Density-matrix conditions for a seven-site cluster with eight bonds in the Hubbard model

The seven sites have one orbital each, and the eight bonds are 1–2–…–7, 1–4 and 2–5. The Hamiltonian is H = −t Σ hᵢⱼ + U Σ nᵢ↑nᵢ↓, where hᵢⱼ = Σσ (c†ᵢσ cⱼσ + h.c.) hops along a bond. Here t = 1 and U = 4, so energies are in units of t.

We bound E₀, the lowest energy of this finite lattice model with six electrons and any spin, by minimizing ⟨H⟩ under conditions that every two-electron density matrix obeys. The dual solutions are verified in interval arithmetic.

Bounds are rounded outwards (lower ones down, upper ones up). Gaps, gains and their percentages come from the printed numbers, and those marked ≤ are rounded up.

The one-electron levels are ±2.540, ±1.245 and 0 (three times), so six free electrons leave an open shell, with two in the three orbitals at 0. The best determinant found, which breaks spin symmetry with |n↑ − n↓| up to 0.82, gives E₀ ≤ −4.179 and a Lanczos vector of spin 0 over 1225 determinants gives E₀ ≤ −4.841, a correlation energy of 0.662.

Averaged over spin rotations and the four permutations of the sites that preserve H, the one- and two-electron density matrices have 287 distinct entries, which fix ⟨H⟩ and are tied by ⟨Σnᵢ⟩ = 6 and ⟨c†c(Σnᵢ − 6)⟩ = 0. Condition D asks for ⟨A†A⟩ ≥ 0 for every combination A of products cc, which gives blocks of 28 singlet and 21 triplet pairs. Alone, it lets all 15 electron pairs take the ground state of two electrons with the one-body terms divided by 5. That energy is at least −0.8539 for a singlet and −0.7570 for a triplet, so E₀ ≥ 15×(−0.8539) = −12.8085. This puts 5.25 electrons in one orbital.

Q does the same for c†c†, and G for c†c less a constant, with 49 charge and 49 spin operators. T1 and T2 ask for ⟨A†A + AA†⟩ ≥ 0 with A made of ccc or of c†cc, in which three-electron terms cancel; T2 has 343 spin-½ and 147 spin-3/2 operators. Symmetry splits the blocks further.

conditions | largest block | seconds | E₀ ≥ | gap/correlation energy
DQ | 17 | 0.08 | −6.075 | 186%
DG | 27 | 0.1 | −5.355 | 78%
DQG | 27 | 0.2 | −5.277 | 66%
DQG + T1 | 50 | 0.4 | −5.080 | 36%
DQG + T2 terms within a bond | 29 | 0.2 | −5.272 | 65%
DQG + T2 terms on any two sites | 71 | 0.3 | −5.194 | 53%
DQG + T1 + T2 | 155 | 1.9 | −4.962 | 18%

The optima found violate the missing conditions by these lowest eigenvalues, for A with a unit vector of coefficients over distinct products of spin orbitals.

optimum | Q (singlet, triplet) | G (charge, spin) | T1 (spin ½, 3/2) | T2 (spin ½, 3/2)
D | −1.8, −1.8 | −2.0, −11 | −1.9, −1.9 | −11, −11
DQ | imposed | −0.28, −0.30 | −0.098, −0.063 | −0.35, −0.36
DG | −0.056, ≥ 0 | imposed | −0.075, −0.025 | −0.098, −0.050
DQG | imposed | imposed | −0.048, −0.023 | −0.065, −0.052
DQG + T1 | imposed | imposed | imposed | −0.029, −0.044

A most violated T2 operator at the DQG optimum has 4%, 61% and 35% of its weight on one, two and three sites. Of the 0.315 that T1 and T2 gain together, T1 alone brings 63% and T2 within bonds 2%. Taking one block out of DQG lowers its unrounded bound by 0.543 for D's singlets, 0.253 for G's spin block, 0.078 for Q's singlets, 0.041 for G's charge block and 0.004 for D's triplets, and by under 0.001 for Q's triplets. Some of the uncertified optimal moments compare with the symmetry-averaged trial state's as follows.

moment | DQ | DQG | all five | trial state
⟨n₁⟩ | 0.874 | 0.880 | 0.886 | 0.927
⟨n₂⟩ | 0.855 | 0.825 | 0.872 | 0.952
⟨n₅⟩ | 0.821 | 0.823 | 0.768 | 0.647
⟨n₆⟩ | 0.868 | 0.886 | 0.865 | 0.813
⟨n₇⟩ | 0.855 | 0.881 | 0.850 | 0.782
⟨n₁↑n₁↓⟩ | 0.015 | 0.026 | 0.036 | 0.047
⟨n₂↑n₂↓⟩ | 0.018 | 0.037 | 0.057 | 0.079
⟨n₅↑n₅↓⟩ | 0.016 | 0.039 | 0.049 | 0.044
⟨n₆↑n₆↓⟩ | 0.040 | 0.066 | 0.076 | 0.075
⟨n₇↑n₇↓⟩ | 0.019 | 0.033 | 0.039 | 0.033
⟨h₁₂⟩ | 0.751 | 0.719 | 0.708 | 0.704
⟨h₂₅⟩ | 0.634 | 0.660 | 0.679 | 0.679
⟨h₅₆⟩ | 1.035 | 0.968 | 0.975 | 1.015
⟨h₆₇⟩ | 1.328 | 1.174 | 1.203 | 1.265
⟨S₁·S₂⟩ | −0.321 | −0.241 | −0.258 | −0.355
⟨S₂·S₅⟩ | −0.162 | −0.143 | −0.126 | −0.085
⟨S₅·S₆⟩ | −0.404 | −0.245 | −0.194 | −0.141
⟨S₆·S₇⟩ | −0.675 | −0.414 | −0.380 | −0.357
natural occupation 2 | 1.872 | 1.735 | 1.732 | 1.755
natural occupation 3 | 0.847 | 0.868 | 0.890 | 1.000
natural occupation 4 | 0.724 | 0.694 | 0.809 | 1.000
natural occupation 5 | 0.429 | 0.570 | 0.439 | 0.196

As the electron number N varies, the first three rungs give these lower bounds.

N | best determinant | trial spin | E₀ ≤ | DQ | DG | DQG | last gap/correlation energy
2 | −4.35331 | 0 | −4.62344 | −4.62345 | −4.62345 | −4.62345 | ≤0.01%
3 | −5.365 | 1/2 | −5.702 | −5.892 | −5.732 | −5.721 | 5.6%
4 | −5.284 | 0 | −6.042 | −6.619 | −6.149 | −6.119 | 10%
5 | −4.796 | 1/2 | −5.526 | −6.544 | −5.901 | −5.859 | 46%
6 | −4.179 | 0 | −4.841 | −6.075 | −5.355 | −5.277 | 66%
7 | −3.391 | 1/2 | −3.896 | −5.002 | −4.160 | −4.137 | 48%
8 | −0.179 | 0 | −0.841 | −2.075 | −1.857 | −1.277 | 66%